The order of the levels of the Deutsch potential

In the continuum in three dimensions, H = −½∇² + V(r) in atomic units, with V(r) = −(1 − e^(−0.02r))/r. A level's label starts with its number of radial nodes plus ℓ + 1. In what order do the lowest levels come, and how short a proof does each step have?

Bounds are rounded outwards (lower ones down, upper ones up), and each staircase's heights away from the curve that it bounds, sometimes with an extra margin. Gaps between levels come from the printed numbers.

At a fixed energy ε, w = √r times the radial function obeys w″ = Qw in the variable ln r, with Q = (ℓ + ½)² + 2r²(V − ε). By Sturm's theorem its zeros count the sector's levels below ε, and raising Q can only remove zeros. So a staircase above Q can prove that one level is below ε, and a staircase below Q that the next is above. The table lists consecutive levels from a validated integration, with the running number of states, not counting spin. It then gives the gap to the next level, between the middles of their intervals and relative to the lower one's binding energy, a separating ε, and the fewest steps found for the two staircases, with at most 60 each and round radii.

level | E between | states | gap | ε | steps
1s | −0.01435 and −0.01434 | 1 | 15% | −0.0129 | 5 + 4
2p | −0.01221 and −0.01220 | 4 | 10% | −0.0116 | 8 + 11
2s | −0.010980 and −0.010979 | 5 | 4.1% | −0.0107 | 30 + 14
3d | −0.010525 and −0.010524 | 10 | 8.7% | −0.0101 | 9 + 11
3p | −0.009611 and −0.009610 | 13 | 5.0% | −0.0093 | 22 + 12
4f | −0.009134 and −0.009133 | 20 | 4.5% | −0.00901 | 23 + 34
3s | −0.008723 and −0.008722 | 21 | 3.4% | −0.00852 | 54 + 58
4d | −0.008428 and −0.008427 | 26 | 5.6% | −0.0081 | 17 + 12
5g | −0.007958 and −0.007957 | 35 | – | – | –

Three of these pairs of staircases are written out below. On a step of height ±k², let a be k times its length in ln r. Then y = w′/w becomes k(y + k tanh a)/(k + y tanh a) for +k², and k(y − k tan a)/(k + y tan a) for −k². A finite first step starts w at y = k, and the last step adds a zero if it's entered with y < −k. A wall is an infinitely high step, which starts w at zero or ends the count. Each row gives the radius where a step ends, its height (proved in interval arithmetic), a, the new y and the zeros so far. The proof itself uses unrounded a and y.

For 2p < −0.0116, Q = 2.25 − 2r + 0.0232r² + 2r e^(−0.02r), and a staircase above Q must give at least one zero:
r | height | a | y | zeros
13 | 2.26 | – | 1.503 | 0
18.5 | 0.22 | 0.1655 | 1.036 | 0
23.5 | −1.25 | 0.2675 | 0.5817 | 0
29 | −2.56 | 0.3365 | 0.01961 | 0
47 | −3.76 | 0.9363 | −2.579 | 0
58 | 0.66 | 0.1708 | −5.277 | 0
78 | 20.19 | 1.331 | 64.82 | 1
∞ | wall | – | – | 1

For 2s > −0.0116, Q = 0.25 − 2r + 0.0232r² + 2r e^(−0.02r), and a staircase below Q must give at most one zero:
r | height | a | y | zeros
2.6 | 0.14 | – | 0.3742 | 0
4.9 | −0.11 | 0.2102 | 0.2446 | 0
7.3 | −0.5 | 0.2819 | 0.03616 | 0
9.6 | −0.97 | 0.2697 | −0.2338 | 0
12.5 | −1.66 | 0.3401 | −0.7370 | 0
15.5 | −2.44 | 0.3360 | −1.536 | 0
20 | −3.66 | 0.4876 | −4.441 | 0
54 | −6.71 | 2.573 | −1.329 | 1
64 | −3.43 | 0.3147 | −2.520 | 1
77 | 2.86 | 0.3127 | −3.660 | 1
∞ | 16.81 | – | k ≈ 4.100 | 1

For 3d < −0.0101, Q = 6.25 − 2r + 0.0202r² + 2r e^(−0.02r), and a staircase above Q must give at least one zero:
r | height | a | y | zeros
19.5 | 6.26 | – | 2.502 | 0
27 | 1.34 | 0.3767 | 1.642 | 0
33 | −1.55 | 0.2498 | 0.9907 | 0
40 | −3.63 | 0.3665 | 0.2162 | 0
58 | −5.43 | 0.8658 | −2.275 | 0
67 | −1.98 | 0.2030 | −3.843 | 0
78 | 5.93 | 0.3702 | −6.756 | 0
100 | 35.32 | 1.477 | 58.39 | 1
∞ | wall | – | – | 1

For 3p > −0.0101, Q = 2.25 − 2r + 0.0202r² + 2r e^(−0.02r), and a staircase below Q must give at most one zero:
r | height | a | y | zeros
8.3 | 1.1 | – | 1.049 | 0
13 | −0.3 | 0.2458 | 0.6157 | 0
16 | −1.4 | 0.2457 | 0.2822 | 0
19.5 | −2.7 | 0.3251 | −0.2567 | 0
23.5 | −4.3 | 0.3869 | −1.160 | 0
29 | −6.3 | 0.5278 | −3.591 | 0
65 | −10.5 | 2.615 | −1.039 | 1
73 | −7 | 0.3071 | −2.146 | 1
81 | −2.2 | 0.1542 | −3.066 | 1
94 | 4.8 | 0.3261 | −4.249 | 1
∞ | 21.4 | – | k ≈ 4.626 | 1

For 4d < −0.0081, Q = 6.25 − 2r + 0.0162r² + 2r e^(−0.02r), and a staircase above Q must give at least two zeros:
r | height | a | y | zeros
14 | 6.3 | – | 2.510 | 0
19 | 2.6 | 0.4924 | 1.898 | 0
23 | 0.1 | 0.06042 | 1.407 | 0
26 | −2.1 | 0.1777 | 0.9768 | 0
29 | −3.8 | 0.2129 | 0.5012 | 0
32 | −5.6 | 0.2330 | −0.05742 | 0
36 | −7.4 | 0.3204 | −0.9669 | 0
41 | −9.7 | 0.4050 | −2.656 | 0
56 | −12.4 | 1.098 | 20.12 | 1
78 | −18.4 | 1.421 | −0.2603 | 1
85 | −15.6 | 0.3394 | −1.694 | 1
91 | −12.1 | 0.2373 | −2.874 | 1
97 | −7.4 | 0.1737 | −4.114 | 1
105 | 0.6 | 0.06139 | −6.031 | 1
120 | 21.4 | 0.6177 | −12.30 | 1
155 | 99.5 | 2.553 | 11.20 | 2
∞ | wall | – | – | 2

For 5g > −0.0081, Q = 20.25 − 2r + 0.0162r² + 2r e^(−0.02r), and a staircase below Q must give no zeros:
r | height | a | y | zeros
32 | 6.58 | – | 2.565 | 0
38 | 3.18 | 0.3065 | 2.168 | 0
43 | 0.59 | 0.09495 | 1.768 | 0
48 | −1.67 | 0.1422 | 1.324 | 0
52 | −3.19 | 0.1430 | 0.9641 | 0
57 | −4.66 | 0.1982 | 0.4869 | 0
81 | −5.95 | 0.8572 | −1.894 | 0
89 | −3.41 | 0.1739 | −2.705 | 0
98 | 0.58 | 0.07336 | −3.581 | 0
110 | 7.44 | 0.3151 | −4.586 | 0
145 | 20.64 | 1.255 | −5.106 | 0
∞ | 86.81 | – | k ≈ 9.317 | 0